Which occupied and virtual blocks of T1 and T2 matter: 9 electrons in 8 orbitals of the radical C=[As] with its C–As bond stretched to 2.35 Å

The radical CH₂As (SMILES C=[As]), with its C–As bond stretched from 1.77 to 2.35 Å. It lies in the yz plane. Bond lengths in Å: C–H4 1.08. We keep 9 electrons in 8 localized ROHF/def2-SVP orbitals of the doublet, and freeze the other 32. Filled in the mean field: 1 = σ(C–H4), 2 = s(As), 3 = σ(C–As), 4 = πx(C–As). Half filled: 5 = py(As). Empty: 6 = πx*(C–As), 7 = σ*(C–As), 8 = σ*(C–H4).

H = Σ h_pq E_pq + ½ Σ (pq|rs)(E_pq E_rs − δ_qr E_ps), where E_pq = a_p†a_q + b_p†b_q, and a and b annihilate up and down electrons. Our bounds are for this finite model, defined by these rounded integrals, with h_pq = h_qp, (pq|rs) = (qp|rs) = (rs|pq) and all others zero. Repulsion integrals under 12 were replaced by their mean field. All energies are in millihartree.
h11 = −3216, h22 = −2970, h33 = −3265, h44 = −2614, h55 = −2532, h66 = −2808, h77 = −2705, h88 = −2314, h12 = 5, h13 = −154, h15 = 19, h17 = −40, h18 = −287, h23 = −132, h27 = 228, h37 = −168, h38 = −54, h46 = −159, h58 = −31, h78 = −42
(11|11) = 708, (11|22) = 173, (11|33) = 385, (11|44) = 248, (11|55) = 181, (11|66) = 426, (11|77) = 285, (11|88) = 639, (22|22) = 458, (22|33) = 275, (22|44) = 335, (22|55) = 396, (22|66) = 248, (22|77) = 355, (22|88) = 173, (33|33) = 549, (33|44) = 321, (33|55) = 272, (33|66) = 426, (33|77) = 405, (33|88) = 391, (44|44) = 322, (44|55) = 304, (44|66) = 304, (44|77) = 318, (44|88) = 244, (55|55) = 390, (55|66) = 238, (55|77) = 322, (55|88) = 180, (66|66) = 460, (66|77) = 336, (66|88) = 417, (77|77) = 387, (77|88) = 288, (88|88) = 633
(13|13) = 17, (16|16) = 32, (18|18) = 151, (23|23) = 16, (24|24) = 58, (25|25) = 85, (26|26) = 23, (27|27) = 60, (34|34) = 25, (36|36) = 36, (37|37) = 105, (38|38) = 23, (45|45) = 16, (46|46) = 96, (47|47) = 17, (57|57) = 19, (67|67) = 19, (68|68) = 23, (78|78) = 12
(11|13) = 24, (11|15) = −23, (11|17) = −20, (11|27) = −36, (11|37) = 110, (11|38) = 33, (11|46) = 126, (11|58) = 13, (22|17) = 17, (22|18) = 18, (22|27) = 15, (22|37) = −68, (22|46) = −85, (33|13) = 18, (33|17) = 12, (33|18) = 89, (33|23) = 26, (33|27) = −62, (33|37) = 107, (33|46) = 80, (44|18) = 36, (44|27) = −24, (44|46) = −21, (55|17) = 14, (55|18) = 17, (55|37) = −51, (55|46) = −61, (66|13) = 17, (66|18) = 96, (66|27) = −35, (66|37) = 97, (66|46) = 102, (77|17) = 13, (77|18) = 57, (77|23) = 13, (77|27) = −26, (77|37) = 16, (88|13) = 16, (88|15) = −20, (88|17) = −19, (88|27) = −36, (88|37) = 115, (88|38) = 24, (88|46) = 121, (88|58) = 14
(13|18) = 13, (13|37) = 12, (13|38) = 15, (14|16) = 16, (16|34) = 12, (16|36) = 18, (16|68) = 24, (18|37) = 42, (18|46) = 36, (18|78) = −12, (23|27) = −29, (24|26) = −36, (27|46) = −15, (34|36) = 22, (34|67) = 19, (36|67) = 20, (36|68) = 14, (37|46) = 77, (38|78) = 15

We want the energy E of the lowest doublet to within 4, using only some blocks of the three-index conditions. A block takes each factor from one class of the mean field's orbitals: occupied (o), {1,2,3,4}; singly occupied (s), {5}; virtual (v), {6,7,8}. The variational 2-RDM (two-electron reduced density matrix) lower bound, or bootstrap, is a semidefinite program. Its unknowns are the one- and two-body moments (expectation values), and it minimizes ⟨H⟩ under conditions that the true state meets. The moments that it finds, the minimizer, need not be those of any state. They can be taken real, and averaged over spin rotations and the changes of orbitals' signs that leave H unchanged. For an open shell, averaging over rotations makes the program smaller but the bound weaker. We start with the sum rules ⟨N⟩ = 9, ⟨E_pq N⟩ = 9⟨E_pq⟩ and ⟨S²⟩ = ¾, and with ⟨O†O⟩ ≥ 0 for every O that removes two electrons (the P condition), adds two (Q) or moves one (G). At each step we try further conditions, shortlist them, and from that list keep the cheapest that meets the target, or else the cheapest that gains at least two thirds as much as the best. A new block can be a matrix of its own, or share one with other blocks, which adds the entries between them. If it joins the last matrix that we kept, we count only the rise in cost.

For orbital 1, say, α1 = a1†a1, β1 = b1†b1, α1′ = 1 − α1, n1 = E11, m1 = 2 − n1, q1 = n1 − 1, S1 is its spin, and z1, s1 and d1 project on zero, single and double occupation. A configuration lists the number of electrons in each orbital. The upper bound comes from a truncated configuration-interaction (CI) trial state, here multireference CISD (up to two electrons moved from 22221000, 22211100 or 22201200), at −15807.79. Its main configurations, with their weights rounded down, are 22221000 73.1%, 22211100 10.0%, 22201200 6.4%, 22111110 5.1%, 22121010 1.8%, 22021020 0.85%. We build several such states with the help of full CI, which is affordable here, and pick one with a small error. Full CI also guides the search, by showing how much is left to gain. Numbers are computed in floating point unless they are called proved. Proved bounds are rounded outwards. Unproved energies and gains can be off by 1 in their last digit, as we round them so that they add up. Working uses the printed numbers, an expectation value given without working uses the unrounded moments, and a 0 may be a small number rounded.

Step 1. P, Q and G give −15826.81, which leaves a gap of 19.02. We show a few of the moments, rounded, in units of 10⁻³. We mostly pick ones that differ a lot from the trial state's, or that a test below depends on.
moment | meaning | trial state | minimizer
m4n6 | holes in πx(C–As) times electrons in πx*(C–As) | 447 | 516
S3·S5 | spin correlation of σ(C–As) and py(As) | −7 | −37
S4·S5 | spin correlation of πx(C–As) and py(As) | 24 | 83
S5·S6 | spin correlation of py(As) and πx*(C–As) | −31 | −84
S5·S7 | spin correlation of py(As) and σ*(C–As) | 6 | 32
E64 | an electron from πx(C–As) to πx*(C–As) | 292 | 280
E73E64 | electrons from σ(C–As) to σ*(C–As) and from πx(C–As) to πx*(C–As) | −354 | −418
Against the trial state, the minimizer changes the terms of H that move no electrons by +25.6. Among the others, it saves most on moving an electron from πx(C–As) to πx*(C–As) (−10.1), then two electrons from σ(C–As) and πx(C–As) to πx*(C–As) and σ*(C–As) (−9.9), then a pair from σ(C–H4) to σ*(C–H4) (−6.9).

To find the numbered tests, we scan thousands of simple three-index inequalities at the minimizer, and pick a few that it breaks, favouring short ones with a large estimated gain.

Erdahl's T2 condition is ⟨O†O + OO†⟩ ≥ 0 for any sum O of products of a creator followed by two annihilators. The three-body terms cancel.
(1) This tests the spins and occupations of πx(C–As), py(As) and πx*(C–As) with the T2 operators u = a5†a4a6 and v = b5†b4a6, writing (u,v) for ⟨u†v + vu†⟩.
(u,u) = ⟨α4α5′α6 + α4′α5α6′⟩ = ⟨¼ m4 + ¼ n6 + ¼ m4q5 − ¼ m4n6 − ¼ q5n6 − ⅓ S4·S5 + ⅓ S4·S6 − ⅓ S5·S6⟩ = ¼(361) + ¼(356) + ¼(29) − ¼(516) − ¼(14) − ⅓(83) + ⅓(−115) − ⅓(−84) = 16
(v,v) = ⟨β4β5′α6 + β4′β5α6′⟩ = ⟨¼ m4 + ¼ n6 + ¼ m4q5 − ¼ m4n6 − ¼ q5n6 − ⅓ S4·S5 − ⅓ S4·S6 + ⅓ S5·S6⟩ = ¼(361) + ¼(356) + ¼(29) − ¼(516) − ¼(14) − ⅓(83) − ⅓(−115) + ⅓(−84) ≈ 37
(u,v) = ⟨a4†b5†b4a5⟩ = ⟨−⅔ S4·S5⟩ = −⅔(83) ≈ −55
For O = u + v, (O,O) = 16 + 37 + 2(−55) = −57, which is impossible. The trial state gives 33.

T1 is like T2, but for products of three annihilators.
(2) This tests the spins and occupations of πx(C–As), py(As) and πx*(C–As) with the T1 operators u = a4b5a6 and v = b4a5a6.
(u,u) = ⟨α4β5α6 + α4′β5′α6′⟩ = ⟨¼ m4 + ¼ n6 − ¼ m4q5 − ¼ m4n6 + ¼ q5n6 − ⅓ S4·S5 + ⅓ S4·S6 − ⅓ S5·S6⟩ = ¼(361) + ¼(356) − ¼(29) − ¼(516) + ¼(14) − ⅓(83) + ⅓(−115) − ⅓(−84) = 8.5
(v,v) = ⟨β4α5α6 + β4′α5′α6′⟩ = ⟨¼ m4 + ¼ n6 − ¼ m4q5 − ¼ m4n6 + ¼ q5n6 − ⅓ S4·S5 − ⅓ S4·S6 + ⅓ S5·S6⟩ = ¼(361) + ¼(356) − ¼(29) − ¼(516) + ¼(14) − ⅓(83) − ⅓(−115) + ⅓(−84) ≈ 29.2
(u,v) = ⟨−a4†b5†b4a5⟩ = ⟨⅔ S4·S5⟩ = ⅔(83) ≈ 55
For O = u − v, (O,O) = 8.5 + 29.2 − 2(55) ≈ −72, which is impossible. The trial state gives 33.

A condition's cost is its number of Lagrange multipliers: one for an equation or inequality, and r(r + 1)/2 for each spin block with r rows, which makes 6304 for P, Q and G. Its least eigenvalue is that of its matrix at the current minimizer, in the moments' units, with a row for each distinct product of operators. Its gain is the rise in the bound when we add it and solve again.
condition | cost | least eigenvalue | gain
T1 on ooo | 220 | 702 | 0.00
T1 on oos | 157 | 314 | 0.00
T1 on oov | 1347 | −5.6 | 0.42
T1 on oss | 10 | 3.1 | 0.00
T1 on osv | 378 | −38 | 1.68
T1 on ovv | 744 | −5.7 | 0.97
T1 on ssv | 6 | 3.4 | 0.00
T1 on svv | 51 | 359 | 0.00
T1 on vvv | 37 | 713 | 0.00
T2 on o†oo | 2380 | −3.3 | 0.22
T2 on o†os | 664 | −15 | 0.48
T2 on o†ov | 5832 | −7.8 | 1.33
T2 on o†ss | 10 | 4.0 | 0.00
T2 on o†sv | 378 | 318 | 0.00
T2 on o†vv | 744 | 711 | 0.00
T2 on s†oo | 157 | 318 | 0.00
T2 on s†os | 46 | 379 | 0.00
T2 on s†ov | 378 | −31 | 1.14
T2 on s†ss | 1 | 507 | 0.00
T2 on s†sv | 27 | 433 | 0.00
T2 on s†vv | 51 | 363 | 0.00
T2 on v†oo | 1347 | 701 | 0.00
T2 on v†os | 378 | 314 | 0.00
T2 on v†ov | 3294 | −5.6 | 0.65
T2 on v†ss | 6 | 10 | 0.00
T2 on v†sv | 216 | −3.1 | 0.01
T2 on v†vv | 423 | −0.41 | 0.00
We keep T1 on osv, and the gap falls to 17.34.

Step 2. The unit is now 10⁻⁴.
moment | meaning | trial state | minimizer
d8 | σ*(C–H4) doubly occupied | 60 | 113
m1n6 | holes in σ(C–H4) times electrons in πx*(C–As) | 79 | 368
S3·S5 | spin correlation of σ(C–As) and py(As) | −66 | −291
S5·S6 | spin correlation of py(As) and πx*(C–As) | −314 | −688
E73E64 | electrons from σ(C–As) to σ*(C–As) and from πx(C–As) to πx*(C–As) | −3544 | −4209

(3) This tests the amplitude for moving an electron from σ(C–H4) to σ*(C–H4) with the T2 operators u = b8†a1a8 and v = b6†a6a8.
(u,u) = ⟨α1α8β8′ + α1′α8′β8⟩ = ⟨½ n8 − d8 + ⅔ S1·S8⟩ = ½(241) − 113 + ⅔(−12) = −0.5, which is already impossible
(v,v) = ⟨α6β6′α8 + α6′β6α8′⟩ = ⟨½ n6 − d6 + ⅔ S6·S8⟩ = ½(3557) − 761 + ⅔(−11) ≈ 1010
(u,v) = ⟨−a6†b8†b6a1⟩ = ⟨−⅙ E81n6 − ⅓ E61E86⟩ = −⅙(−191) − ⅓(−271) ≈ 122
For O = 11u − v, (O,O) = 121(−0.5) + 1010 − 22(122) = −1734.5, which is impossible. The trial state gives 588.

(4) This tests the amplitude for moving an electron from σ(C–H4) to σ(C–As) with the T1 operators u = a1a6a8 and v = a3a6a8.
(u,u) = ⟨α1α6α8 + α1′α6′α8′⟩ = ⟨½ m1 − ¼ m1n6 − ¼ m1n8 + ¼ n6n8 + ⅓ S1·S6 + ⅓ S1·S8 + ⅓ S6·S8⟩ = ½(293) − ¼(368) − ¼(461) + ¼(188) + ⅓(13) + ⅓(−12) + ⅓(−11) ≈ −17.1, which is already impossible
(v,v) = ⟨α3α6α8 + α3′α6′α8′⟩ = ⟨½ m3 − ¼ m3n6 − ¼ m3n8 + ¼ n6n8 + ⅓ S3·S6 + ⅓ S3·S8 + ⅓ S6·S8⟩ = ½(1318) − ¼(1111) − ¼(242) + ¼(188) + ⅓(187) + ⅓(−8) + ⅓(−11) ≈ 424
(u,v) = ⟨−a3†a1 + a3†a1α6 + a3†a1α8⟩ = ⟨−½ E31 + ⅙ E31n6 + ⅙ E31n8 − ⅙ E61E36 − ⅙ E81E38⟩ = −½(198) + ⅙(22) + ⅙(−25) − ⅙(35) − ⅙(−9) ≈ −104
For O = 4u + v, (O,O) = 16(−17.1) + 424 + 8(−104) ≈ −682, which is impossible. The trial state gives 88.

From here on we list a block on its own only if its least eigenvalue is negative, and among the six lowest for single blocks. We try only a few shared matrices: up to five that add a block to the last matrix that we kept and, from step 3, up to two that pair new blocks of the other type, T1 or T2. Where there are more to choose from, we compare their least eigenvalues, and favour low ones. We solve with 31 conditions, and list 11.
condition | cost | least eigenvalue | gain
T1 on oov | 1347 | −66 | 0.38
T1 on oss | 10 | −66 | 0.03
T1 on ovv | 744 | −64 | 1.19
T2 on o†ov | 5832 | −74 | 1.23
T2 on s†ov | 378 | −32 | 0.09
T2 on v†ov | 3294 | −62 | 0.65
T1 on osv and oos in one matrix | 613 | −179 | 0.12
T1 on osv and oov in one matrix | 2715 | −67 | 0.55
T1 on osv and oss in one matrix | 106 | −67 | 0.03
T1 on osv and ovv in one matrix | 1752 | −65 | 1.27
T1 on osv and svv in one matrix | 303 | −181 | 0.13
The last addition has cut the gain of T2 on s†ov from 1.14 to 0.09. We keep T1 on ovv, and the gap falls to 16.15.

Step 3.
moment | meaning | trial state | minimizer
S3·S5 | spin correlation of σ(C–As) and py(As) | −66 | −302
S3·S7 | spin correlation of σ(C–As) and σ*(C–As) | −501 | −607
S4·S7 | spin correlation of πx(C–As) and σ*(C–As) | 112 | 202
S5·S6 | spin correlation of py(As) and πx*(C–As) | −314 | −733
E73E64 | electrons from σ(C–As) to σ*(C–As) and from πx(C–As) to πx*(C–As) | −3544 | −4255

(5) This tests the spins and occupations of σ(C–As), πx*(C–As) and σ*(C–As) with the T2 operators u = b7†a6a7, v = b3†a3a6 and w = b2†a2a6.
(u,u) = ⟨α6α7β7′ + α6′α7′β7⟩ = ⟨½ n7 − d7 + ⅔ S6·S7⟩ = ½(1363) − 250 + ⅔(−264) = 255.5
(v,v) = ⟨α3β3′α6 + α3′β3α6′⟩ = ⟨½ m3 − z3 + ⅔ S3·S6⟩ = ½(1328) − 216 + ⅔(168) = 560
(w,w) = ⟨α2β2′α6 + α2′β2α6′⟩ = ⟨½ m2 − z2 + ⅔ S2·S6⟩ = ½(135) − 45 + ⅔(−1) ≈ 21.8
(u,v) = ⟨a3†b7†b3a7⟩ = ⟨−⅔ S3·S7⟩ = −⅔(−607) ≈ 405
(u,w) = ⟨a2†b7†b2a7⟩ = ⟨−⅔ S2·S7⟩ = −⅔(−28) ≈ 18.7
(v,w) = ⟨−a2†b3†b2a3⟩ = ⟨⅔ S2·S3⟩ = ⅔(3) = 2
For O = 4u − 3v − 2w, (O,O) = 16(255.5) + 9(560) + 4(21.8) − 24(405) − 16(18.7) + 12(2) = −780, which is impossible. The trial state gives 440.

T2′ extends T2 by letting each of its two squares add its own single annihilators, on any of the same orbitals, to O.
(6) This tests the spins and occupations of σ(C–As), πx(C–As) and σ*(C–As) with the T2′ operators u = E74a7, v = a3E34 and w = n7a4.
(u,u) = ⟨n7 − d7 − 2 S4·S7⟩ = 1363 − 250 − 2(202) = 709
(v,v) = ⟨m3 − z3 − 2 S3·S4⟩ = 1328 − 216 − 2(−151) = 1414
(w,w) = ⟨n7 + 2 d7⟩ = 1363 + 2(250) = 1863
(u,v) = ⟨−¼ m3n7 + S3·S7⟩ = −¼(1716) + (−607) = −1036
(u,w) = ⟨−½ n7 − d7⟩ = −½(1363) − 250 = −931.5
(v,w) = ⟨½ m3n7⟩ = ½(1716) = 858
For O = 5u + 3v + w, (O,O) = 25(709) + 9(1414) + 1863 + 30(−1036) + 10(−931.5) + 6(858) = −2933, which is impossible. The trial state gives 2523.

We solve with 32 conditions, and list 13.
condition | cost | least eigenvalue | gain
T1 on oov | 1347 | −108 | 0.70
T2 on o†oo | 2380 | −31 | 0.10
T2 on o†os | 664 | −13 | 0.14
T2 on o†ov | 5832 | −47 | 0.40
T2 on s†ov | 378 | −31 | 0.06
T2 on v†ov | 3294 | −57 | 0.45
T1 on ovv and ooo in one matrix | 988 | −34 | 0.44
T1 on ovv and oov in one matrix | 3291 | −177 | 3.94
T1 on ovv and oss in one matrix | 154 | −26 | 0.05
T1 on ovv and ssv in one matrix | 114 | −72 | 0.21
T1 on ovv and vvv in one matrix | 337 | −66 | 0.19
T2 on o†oo and o†ov in one matrix | 15508 | −122 | 1.83
T2 on o†oo and v†ov in one matrix | 11146 | −117 | 1.19
The last addition has raised the gain of T1 on oov from 0.38 to 0.70. We keep T1 on ovv and oov in one matrix, and the gap falls to 12.21.

Step 4.
moment | meaning | trial state | minimizer
z2 | s(As) empty | 13 | 45
S2·S5 | spin correlation of s(As) and py(As) | 1 | 24
S3·S5 | spin correlation of σ(C–As) and py(As) | −66 | −329
S5·S6 | spin correlation of py(As) and πx*(C–As) | −314 | −552
E73E64 | electrons from σ(C–As) to σ*(C–As) and from πx(C–As) to πx*(C–As) | −3544 | −4236
Against the trial state, the minimizer changes the terms of H that move no electrons by +24.3. Among the others, it saves most on moving two electrons from σ(C–As) and πx(C–As) to πx*(C–As) and σ*(C–As) (−10.7), then an electron from σ(C–As) to σ*(C–As) (−5.6), then an electron from πx(C–As) to πx*(C–As) (−5.4).

(7) This tests the spins and occupations of s(As) and py(As) with the T2′ operators u = b2†a2b5, v = α2′a5 and w = β2′a5.
(u,u) = ⟨α2β2′β5 + α2′β2β5′⟩ = ⟨½ m2 − z2 − ⅔ S2·S5⟩ = ½(138) − 45 − ⅔(24) = 8
(v,v) = ⟨α2′α5 + α2′α5′⟩ = ⟨½ m2⟩ = ½(138) = 69
(w,w) = ⟨β2′α5 + β2′α5′⟩ = ⟨½ m2⟩ = ½(138) = 69
(u,v) = ⟨−a2†b5†b2a5⟩ = ⟨⅔ S2·S5⟩ = ⅔(24) = 16
(u,w) = ⟨a2†b5†b2a5⟩ = ⟨−⅔ S2·S5⟩ = −⅔(24) = −16
(v,w) = ⟨α2′β2′⟩ = ⟨z2⟩ = 45
For O = 2u − v + w, (O,O) = 4(8) + 69 + 69 − 4(16) + 4(−16) − 2(45) = −48, which is impossible. The trial state gives 90.

We solve with 31 conditions, and list 12.
condition | cost | least eigenvalue | gain
T2 on o†oo | 2380 | −7.1 | 0.05
T2 on o†os | 664 | −23 | 0.19
T2 on o†ov | 5832 | −8.8 | 0.10
T2 on s†ov | 378 | −2.3 | 0.00
T2 on v†ov | 3294 | −6.6 | 0.01
T1 on ovv, oov and ooo in one matrix | 2020 | −80 | 1.61
T1 on ovv, oov and oss in one matrix | 346 | −34 | 0.09
T1 on ovv, oov and ssv in one matrix | 258 | −45 | 0.11
T1 on ovv, oov and svv in one matrix | 897 | −9.3 | 0.10
T1 on ovv, oov and vvv in one matrix | 739 | −75 | 1.12
T2 on o†os and v†os in one matrix | 2002 | −37 | 0.21
T2 on o†os and v†sv in one matrix | 1600 | −34 | 0.28
We keep T1 on ovv, oov and vvv in one matrix, and the gap falls to 11.09.

Step 5.
moment | meaning | trial state | minimizer
s5 | py(As) singly occupied | 9998 | 9776
z2 | s(As) empty | 13 | 49
S2·S5 | spin correlation of s(As) and py(As) | 1 | 27
S3·S5 | spin correlation of σ(C–As) and py(As) | −66 | −317
E73E64 | electrons from σ(C–As) to σ*(C–As) and from πx(C–As) to πx*(C–As) | −3544 | −4195

(8) This tests the spins and occupations of s(As) and py(As) with the T2′ operators u = a2E25, v = m2a5 and w = E17a2.
(u,u) = ⟨m2 − z2 − 2 S2·S5⟩ = 146 − 49 − 2(27) = 43
(v,v) = ⟨m2 + 2 z2⟩ = 146 + 2(49) = 244
(w,w) = ⟨m2 − ½ m1m2 + ½ m1n7 − ½ m2n7 − 2 S1·S7⟩ = 146 − ½(99) + ½(211) − ½(219) − 2(−29) = 150.5
(u,v) = ⟨½ m2 + z2⟩ = ½(146) + 49 = 122
(u,w) = ⟨E71E25⟩ = 19
(v,w) = ⟨½ E71E25⟩ = ½(19) = 9.5
For O = 8u − 4v − w, (O,O) = 64(43) + 16(244) + 150.5 − 64(122) − 16(19) + 8(9.5) = −1229.5, which is impossible. The trial state gives 1508.

We solve with 30 conditions, and list 11.
condition | cost | least eigenvalue | gain
T2 on o†oo | 2380 | −7.4 | 0.05
T2 on o†os | 664 | −27 | 0.23
T2 on o†ov | 5832 | −10 | 0.11
T2 on v†ov | 3294 | −5.2 | 0.01
T1 on ovv, oov, vvv and ooo in one matrix | 2184 | −64 | 1.30
T1 on ovv, oov, vvv and oos in one matrix | 1815 | −3.2 | 0.07
T1 on ovv, oov, vvv and oss in one matrix | 378 | −25 | 0.12
T1 on ovv, oov, vvv and ssv in one matrix | 282 | −48 | 0.14
T1 on ovv, oov, vvv and svv in one matrix | 972 | −8.5 | 0.10
T2 on o†oo and o†os in one matrix | 5476 | −30 | 0.28
T2 on o†os and o†ov in one matrix | 10336 | −29 | 0.33
We keep T1 on ovv, oov, vvv and ooo in one matrix, and the gap falls to 9.79.

Step 6.
moment | meaning | trial state | minimizer
z2 | s(As) empty | 13 | 44
S2·S5 | spin correlation of s(As) and py(As) | 1 | 24
S3·S5 | spin correlation of σ(C–As) and py(As) | −66 | −297
S5·S7 | spin correlation of py(As) and σ*(C–As) | 57 | 196
E73E64 | electrons from σ(C–As) to σ*(C–As) and from πx(C–As) to πx*(C–As) | −3544 | −4182

(9) This tests the spins and occupations of s(As) and py(As) with the T2′ operators u = a2E25, v = m2a5 and w = E15a2.
(u,u) = ⟨m2 − z2 − 2 S2·S5⟩ = 136 − 44 − 2(24) = 44
(v,v) = ⟨m2 + 2 z2⟩ = 136 + 2(44) = 224
(w,w) = ⟨½ m1 + ½ m2 − ½ m1m2 + ½ m1q5 − ½ m2q5 − 2 S1·S5⟩ = ½(272) + ½(136) − ½(49) + ½(4) − ½(30) − 2(−7) = 180.5
(u,v) = ⟨½ m2 + z2⟩ = ½(136) + 44 = 112
(u,w) = ⟨½ m2E21 + E51E25⟩ = ½(−1) + 34 = 33.5
(v,w) = ⟨−½ m2E21 + ½ E51E25⟩ = −½(−1) + ½(34) = 17.5
For O = 8u − 4v − w, (O,O) = 64(44) + 16(224) + 180.5 − 64(112) − 16(33.5) + 8(17.5) = −983.5, which is impossible. The trial state gives 1398.

We solve with 28 conditions, and list 10.
condition | cost | least eigenvalue | gain
T2 on o†oo | 2380 | −11 | 0.06
T2 on o†os | 664 | −23 | 0.21
T2 on o†ov | 5832 | −7.8 | 0.07
T2 on v†ov | 3294 | −0.22 | 0.00
T1 on ovv, oov, vvv, ooo and oos in one matrix | 2159 | −3.2 | 0.07
T1 on ovv, oov, vvv, ooo and oss in one matrix | 458 | −63 | 0.24
T1 on ovv, oov, vvv, ooo and ssv in one matrix | 342 | −61 | 0.16
T1 on ovv, oov, vvv, ooo and svv in one matrix | 1164 | −12 | 0.14
T2 on o†oo and o†os in one matrix | 5476 | −25 | 0.27
T2 on o†os and v†sv in one matrix | 1600 | −25 | 0.26
We keep T1 on ovv, oov, vvv, ooo and oss in one matrix, and the gap falls to 9.55.

Step 7.
moment | meaning | trial state | minimizer
m1n8 | holes in σ(C–H4) times electrons in σ*(C–H4) | 261 | 362
S3·S5 | spin correlation of σ(C–As) and py(As) | −66 | −302
S5·S7 | spin correlation of py(As) and σ*(C–As) | 57 | 201
E51m1 | an electron from σ(C–H4) to py(As), times holes in σ(C–H4) | 1 | −27
E73E64 | electrons from σ(C–As) to σ*(C–As) and from πx(C–As) to πx*(C–As) | −3544 | −4200
Against the trial state, the minimizer changes the terms of H that move no electrons by +20.5. Among the others, it saves most on moving two electrons from σ(C–As) and πx(C–As) to πx*(C–As) and σ*(C–As) (−10.1), then a pair from σ(C–H4) to σ*(C–H4) (−4.5), then an electron from πx(C–As) to πx*(C–As) (−3.6).

(10) This tests the amplitude for moving an electron from σ(C–H4) to py(As) with the T1 operators u = a1b1a8, v = a1b5a8 and w = a1a8b8.
(u,u) = ⟨α1β1α8 + α1′β1′α8′⟩ = ⟨½ n8 + z1 − ½ m1n8⟩ = ½(200) + 90 − ½(362) = 9
(v,v) = ⟨α1β5α8 + α1′β5′α8′⟩ = ⟨¼ m1 + ¼ n8 − ¼ m1q5 − ¼ m1n8 + ¼ q5n8 − ⅓ S1·S5 + ⅓ S1·S8 − ⅓ S5·S8⟩ = ¼(272) + ¼(200) − ¼(6) − ¼(362) + ¼(−19) − ⅓(−7) + ⅓(−16) − ⅓(10) ≈ 14.9
(w,w) = ⟨α1α8β8 + α1′α8′β8′⟩ = ⟨½ m1 + d8 − ½ m1n8⟩ = ½(272) + 82 − ½(362) = 37
(u,v) = ⟨−b5†b1α1′ + b5†b1α8⟩ = ⟨−½ E51m1 + ⅓ E51n8 + ⅙ E81E58⟩ = −½(−27) + ⅓(35) + ⅙(−1) = 25
(u,w) = ⟨b8†b1α1′ − b8†b1α8⟩ = ⟨−½ E81n8 + ½ E81m1⟩ = −½(20) + ½(4) = −8
(v,w) = ⟨b8†b5α1′ − b8†b5α8⟩ = ⟨−½ E85n8 + ⅓ E85m1 − ⅙ E81E15⟩ = −½(1) + ⅓(32) − ⅙(−8) = 11.5
For O = 2u − 2v + w, (O,O) = 4(9) + 4(14.9) + 37 − 8(25) + 4(−8) − 4(11.5) ≈ −145, which is impossible. The trial state gives 62.

We solve with 26 conditions, and list 9.
condition | cost | least eigenvalue | gain
T2 on o†oo | 2380 | −9.4 | 0.05
T2 on o†os | 664 | −25 | 0.25
T2 on o†ov | 5832 | −7.9 | 0.07
T2 on v†ov | 3294 | −1.6 | 0.00
T1 on ovv, oov, vvv, ooo, oss and oos in one matrix | 2223 | −13 | 0.08
T1 on ovv, oov, vvv, ooo, oss and ssv in one matrix | 354 | −4.9 | 0.01
T1 on ovv, oov, vvv, ooo, oss and svv in one matrix | 1200 | −12 | 0.14
T2 on o†os and v†os in one matrix | 2002 | −37 | 0.27
T2 on o†oo and o†os in one matrix | 5476 | −27 | 0.30
We keep T2 on o†os, and the gap falls to 9.30.

We stop here, at our limit of seven steps.

These seven additions cost 8458, and fall short of the target. Leaving out each matrix in turn would lose 1.80, 7.92 and 0.25. For comparison, P, Q and G would leave 8.87 with all of T1 at a cost of 15792, or 4.15 with all of T2′ at a cost of 164856.

For the member of the multiplet with Sz = S, which S₊ annihilates, instead of the average over rotations, P, Q and G alone would cost 18200 and leave an energy gap of 15.33.

For the conditions that we kept, the Lagrange multipliers write H as a constant plus terms with nonnegative expectation values (a sum-of-squares certificate, too long to print). Rounding them and the trial state, checking in exact arithmetic and rounding the result outwards proves −15817.10 ≤ E ≤ −15807.79.
Evaluating the certificate in the trial state shows where the remaining gap is, rounded so as to add up: 0.53 in P, 1.04 in Q, 5.07 in G, 0.35 in T1 on osv, 2.23 in T1 on ovv, oov, vvv, ooo and oss in one matrix and 0.08 in T2 on o†os. Full CI gives −15810.26, so 2.47 of the gap is the trial state's own error.